Glauber dynamics of a lattice gas on the pyrochlore lattice

Every site of the pyrochlore lattice (each site has 6 neighbours) has a particle (●) or none (○). A configuration's weight has a factor 1/3 per bond with both ends occupied and 2/3 per particle. At rate 1 each site is redrawn given the rest. Bound the generator's least nonzero decay rate Δ, for all large periodic systems whose sides are multiples of 6 cells.

All bounds and ranges are rounded outwards (lower limits down, upper ones up). The percentage width comes from the printed bounds.

Dobrushin's bound. A one-site difference between two coupled copies heals at rate 1. It spreads to a neighbour no faster than its influence, the total variation by which it changes that neighbour's law. So Δ ≥ 1 − Σ influence. Throughout, outside neighbours are treated as independent, even if shared or adjacent, which only adds cases. A site's law, as one neighbour (the partner) changes, with one row for each value of its odds:
other neighbours | odds ●:○ without the partner | P(●) if the partner is ●, ○ | influence (decimals rounded up)
●●●●● | 2:729 | 2/2189, 2/731 | 0.0019
●●●●○ | 2:243 | 2/731, 2/245 | 0.0055
●●●○○ | 2:81 | 2/245, 2/83 | 324/20335
●●○○○ | 2:27 | 2/83, 2/29 | 108/2407
●○○○○ | 2:9 | 2/29, 2/11 | 36/319
○○○○○ | 2:3 | 2/11, 2/5 | 12/55
Here 1 − (6·12/55) is −17/55, so it fails.

Pairs. Minus the generator is a sum H of projectors hₓ = 1 − (conditional average over site x), which commute unless adjacent, so H² ≥ H + Σ{h,h′} over bonds. Also {h,h′} ≥ −c(h + h′), with c the two sites' maximal correlation given the rest. The largest distinct values:
their odds without each other | joint weights | c²
2:3, 2:3 | [[4,18], [18,27]] | 216²/(22·45·22·45) = 144/3025
So the largest c equals the largest influence, and this gains nothing on Dobrushin.

The coefficient of h may depend on the other sites, which h leaves alone. An exact check shows {h,h′} + ah + a′h′ ≥ 0 with these a, listed by the site's odds without its partner, for partner ●, ○:
2:729 → −0.071, 0.204; 2:243 → 0.138, 0.006; 2:81 → 0.223, 0.015; 2:27 → 0.286, 0.039; 2:9 → 0.373, 0.091; 2:3 → 0.444, 0.15
Over its bonds, a site's a add up to −6·0.071 = −0.426 amid ●●●●●●; 0.204 + 5·0.138 = 0.894 amid ●●●●●○; 2·0.006 + 4·0.223 = 0.904 amid ●●●●○○; 3·0.015 + 3·0.286 = 0.903 amid ●●●○○○; 4·0.039 + 2·0.373 = 0.902 amid ●●○○○○; 5·0.091 + 0.444 = 0.899 amid ●○○○○○; 6·0.15 = 0.9 amid ○○○○○○. The largest possible sum is 0.904, so Δ ≥ 0.096.

Clusters. A semidefinite program shares the products in H² among the bonds and the connected sets of k sites, so that each set's Σb{h,h′} + Σah is ≥ 0 for every boundary. Then Δ ≥ 1 − Σa, summed over the sets that contain a site.
k | shapes | boundary cases | Δ ≥ (each a constant) | Δ ≥ (each a depends on the neighbours) | unknowns in the latter | seconds
2 | 1 | 21 | fails (≈ −0.31) | 0.101 | 12 | 0.06
3 | 2 | 161 | 0.346 | 0.459 | 57 | 0.6
4 | 3 | 881 | 0.566 | 0.611 | 125 | 24
Without the positive products of non-neighbours, k = 4 gives 0.611.

Upper bound. Δ ≤ ⟨H²⟩/⟨H⟩ for any test function. Take Σεₓuₓ, with u = 1, 0 on ●, ○ and ε having phases in multiples of π/3 whose differences have mean cosine −1/3 (averaging over the pattern's symmetric images gives every such bond that mean). With dₓ = hₓuₓ, the ratio is 1 + 2Σ_bonds Re(ε*ε′)⟨dd′⟩/Σ_sites |ε|²⟨d²⟩. Each average lies between its extremes over all boundary conditions of a surrounding patch:
patch | ⟨d²⟩ | ⟨dd′⟩ | Δ ≤
10 sites (0.02 s) | 0.109 to 0.215 | 0.0127 to 0.0428 | 0.882
14 sites (0.03 s) | 0.109 to 0.201 | 0.0128 to 0.0381 | 0.873
20 sites (0.9 s) | 0.11 to 0.173 | 0.013 to 0.0315 | 0.850
Per cell, the last is 1 + (−8·0.013)/(4·0.173). So 0.611 ≤ Δ ≤ 0.850, a width of 28% of the upper bound.